Coupled CH₃ tops in 2,6-dimethylpyrazine

In 2,6-dimethylpyrazine (SMILES Cc1cncc(C)n1), top 1 is a CH₃ on C and top 2 a CH₃ on C. Let φᵢ be top i's angle from the potential's minimum, right-handed about the bond that points out to it. With pᵢ = −i∂/∂φᵢ, yᵢ = 1 − cos 3φᵢ and sᵢ = sin 3φᵢ, the model on the torus is, in cm⁻¹,

H = 5.37p₁² + 5.37p₂² − 0.16p₁p₂ + 61y₁ + 61y₂ + 6y₁y₂ − 2s₁s₂.

The potential was fitted to MP2/def2-TZVP energies of relaxed structures (rms error 6 cm⁻¹), and the kinetic terms come from the moments of inertia; the rounded numbers define H. Each pᵢ is conserved modulo 3. Let E(σ₁,σ₂) be the lowest level with pᵢ ≡ σᵢ, and bound E(0,0), E(1,0), E(1,1) and E(1,−1) well enough to order them. All claims are about this model, not about experiment.

Bounds, including derived ones and the separated tops' levels, are rounded outwards (lower ones down, upper ones up), unless marked ≈. The percentage comes from the printed numbers.

First separate the tops, using −0.16p₁p₂ ≥ −0.08(p₁² + p₂²), 6y₁y₂ ≥ 0 and −2s₁s₂ ≥ −(s₁² + s₂²). Then H ≥ h₁ + h₂, with h₁ = 5.29p₁² + 61y₁ − s₁² and h₂ the same for top 2. Plane waves with a bounded tail give their two lowest levels from below: h₁ has 33.997 and 101.539 for σ = 0, and 34.642 and 92.258 for σ = ±1. The sum of the two tops' lowest levels bounds a sector's lowest level. The smaller sum with one top excited, β, bounds its next level.

sector | separable bound | β
(0,0) | 67.994 | 135.536
(1,0) | 68.639 | 126.255
(1,1) | 69.284 | 126.9
(1,−1) | 69.284 | 126.9

Against the upper bound E(0,0) ≤ 69.8470179 found below, this is 1.85 too low (2.6% of E(0,0), in 300 ms), whereas the product state closest to the last Ritz vector below gives E(0,0) ≤ 69.8524, 0.0054 higher. Switching on one coupling at a time (uncertified), −0.16p₁p₂ moves the level by −0.0013 and leaves a slack of 0.42; 6y₁y₂ moves the level by 0.66 and leaves a slack of 0.66; −2s₁s₂ moves the level by −0.0041 and leaves a slack of 0.77.

In waves with pᵢ = σᵢ + 3kᵢ, the diagonal is the kinetic energy plus 128, and the elements for a step in (p₁, p₂) are −33.5 for ±(3, 0), −33.5 for ±(0, 3), 2 for ±(3, 3) and 1 for ±(3, −3). Keep |kᵢ| ≤ M. The Ritz vector's mean and variance, evaluated exactly, go into Temple's inequality with β. In the table it first beats the separable bound at M = 2, where it is 69.8716 − 11.243/(135.536 − 69.8716) ≈ 69.700 for E(0,0). Differences between sectors are taken before the levels' bounds are rounded.

M | E(0,0) | E(1,0) − E(0,0) | E(1,1) − E(1,−1) | time
1 | [63.9, 72.4] | [−11, 10] | [−14, 14] | 8 ms
2 | [69.70, 69.88] | [0.31, 0.83] | [−0.48, 0.47] | 10 ms
3 | [69.84627, 69.84709] | [0.6233, 0.6264] | [−0.0051, 0.0019] | 20 ms
4 | [69.8470166, 69.8470180] | [0.62544, 0.62545] | [−0.001614, −0.001598] | 40 ms
5 | [69.8470178, 69.8470179] | [0.62544, 0.62545] | [−0.0016059, −0.0016058] | 60 ms

The sign of E(1,0) − E(0,0) is fixed at M = 2 and the sign of E(1,1) − E(1,−1) is fixed at M = 4. The last row's bounds also put E(1,1) − E(1,0) in [0.62761, 0.62762], so the order in 2,6-dimethylpyrazine is E(0,0) < E(1,0) < E(1,1) < E(1,−1). The splitting E(1,0) − E(0,0) is 18.750 to 18.751 GHz. For independent tops the splittings would add; here the mean of E(1,±1) departs from that by an amount in [0.00296, 0.00297]. Alone, and uncertified, −0.16p₁p₂ would make E(1,1) − E(1,−1) equal to −0.0020, and −2s₁s₂ to 1.3×10⁻⁸.

Gaps and ratios use the printed bounds unless stated. Intermediate decimals and uncertified values are each rounded from full precision. The conclusions use the row M = 5.